O(3) quantum rotors on the honeycomb lattice

Each site of the infinite honeycomb lattice has a unit vector n with 3 components, whose squared angular momentum L² has levels l(l + 1). A site has 3 neighbours.
H = ½ Σ L_i² − 6 Σ_⟨ij⟩ n_i·n_j.
Bound the ground-state energy per site, e.

Bounds are rounded outwards (lower ones down, upper ones up). Gaps come from the printed bounds.

Write the coupling as −9n·γn, where the matrix γ has 1/3 on bonds. Then −1 ≤ γ ≤ 1, and dropping L² gives e ≥ −9. Next give each bond the share |γ_ij| of its ends' kinetic energy. Its ground state is rotation invariant, and there it is |γ_ij| times the pendulum L² − 18 cos θ, with cos θ = n_i·n_j, which is tridiagonal on the zonal harmonics C_l, since cos θ C_l = ((l + 1)C_(l+1) + l C_(l−1))/(2l + 1). Its off-diagonal entries are negative, so putting any positive numbers in place of the C_l bounds it by the least ratio of a row's value to its C_l. Successive ratios C_l/C_(l−1) = 0.695, 0.49, 0.354, 0.263, 0.202, 0.186, 1, 1, … give at least −12.52. The shares add up to ½ per site, so e ≥ −6.260.

Completing a square gives L_i² ≥ div F_i − F_i² for any tangent field F_i. For a matrix B = b(γ), let F_i be the part of (Bn)_i tangent to the sphere, and s = n_i·(Bn)_i. Then L_i² ≥ 2(B_ii − s) + s² − (Bn)_i², and s² − 2s ≥ −1. What is left of H is a quadratic form in unit vectors, which its extreme eigenvalue bounds, so
e ≥ tr b − 1/2 − ½ max(b² + 18γ),
with the trace taken per site and the maximum over −1 ≤ γ ≤ 1. Closed walks give tr γ² = 3/3² = 1/3, tr γ⁴ = 15/3⁴ and tr γ⁶ = 93/3⁶, while tr γ = tr γ³ = tr γ⁵ = 0.
b = 3.27 − 2.75γ has tr b = 3.27 and b² + 18γ = 10.6929 + 0.015γ + 7.5625γ² ≤ 18.271, so e ≥ −6.366.
b = 4.16 − 2.65γ − 1.23γ² has tr b = 3.75 and b² + 18γ = 17.3056 − 4.048γ − 3.2111γ² + 6.519γ³ + 1.5129γ⁴ ≤ 18.079, so e ≥ −5.790.
b = 4.25 − 2.11γ − 1.13γ² − 0.77γ³ has tr b ≈ 3.87333 and b² + 18γ = 18.0625 + 0.065γ − 5.1529γ² − 1.7764γ³ + 4.5263γ⁴ + 1.7402γ⁵ + 0.5929γ⁶ ≤ 18.063, so e ≥ −5.659.
The spherical model's b = √(18 − 18γ) has tr b ≥ 4.0064 by Gauss quadrature, so e ≥ −5.494, which is the spin-wave energy less 1/2, but for rounding and the error of that quadrature.

From above, independent rotors with |ψ|² = exp(κ cos θ) have ⟨cos θ⟩ = m(κ) = coth κ − 1/κ and energy ¼κm − 9m². At κ = 7.9, m = 0.8734 and e ≤ −5.140. The bound from a Jastrow state, |ψ|² = exp(−0.33 × potential energy), is only −2.083.

The table collects the lower bounds, by the degree of b. Gaps to −5.140 are relative to the best trial state's zero-point energy, −5.140 + 9 = 3.860.
method | e ≥ | gap | seconds
single bonds | −6.260 | 29% | –
degree 1 | −6.366 | 32% | 0.003
degree 2 | −5.790 | 17% | 0.004
degree 3 | −5.659 | 13% | 0.005
degree 5 | −5.541 | 10% | 0.01
degree 8 | −5.510 | 9.6% | 0.05
square root | −5.494 | 9.2% | 0.06
So −5.494 ≤ e ≤ −5.140. Second-order perturbation theory gives −(3/2 × 36)/6 ≈ −9.000, below the proved floor. Spin waves give −9 + 4.007 ≈ −4.99, above a trial state.

With the coupling scaled, and the better lower bound's gap relative to the size of the upper bound:
factor | e ≥ (bonds) | e ≥ (square root) | e ≤ | state | gap
1/8 | −0.341 | −0.209 | −0.112 | Jastrow | 87%
1/4 | −1.017 | −0.747 | −0.527 | product | 42%
1/2 | −2.640 | −2.167 | −1.887 | product | 15%
2 | −14.03 | −12.84 | −12.37 | product | 3.8%
4 | −30.27 | −28.49 | −27.89 | product | 2.2%
16 | −132.33 | −128.48 | −127.40 | product | 0.85%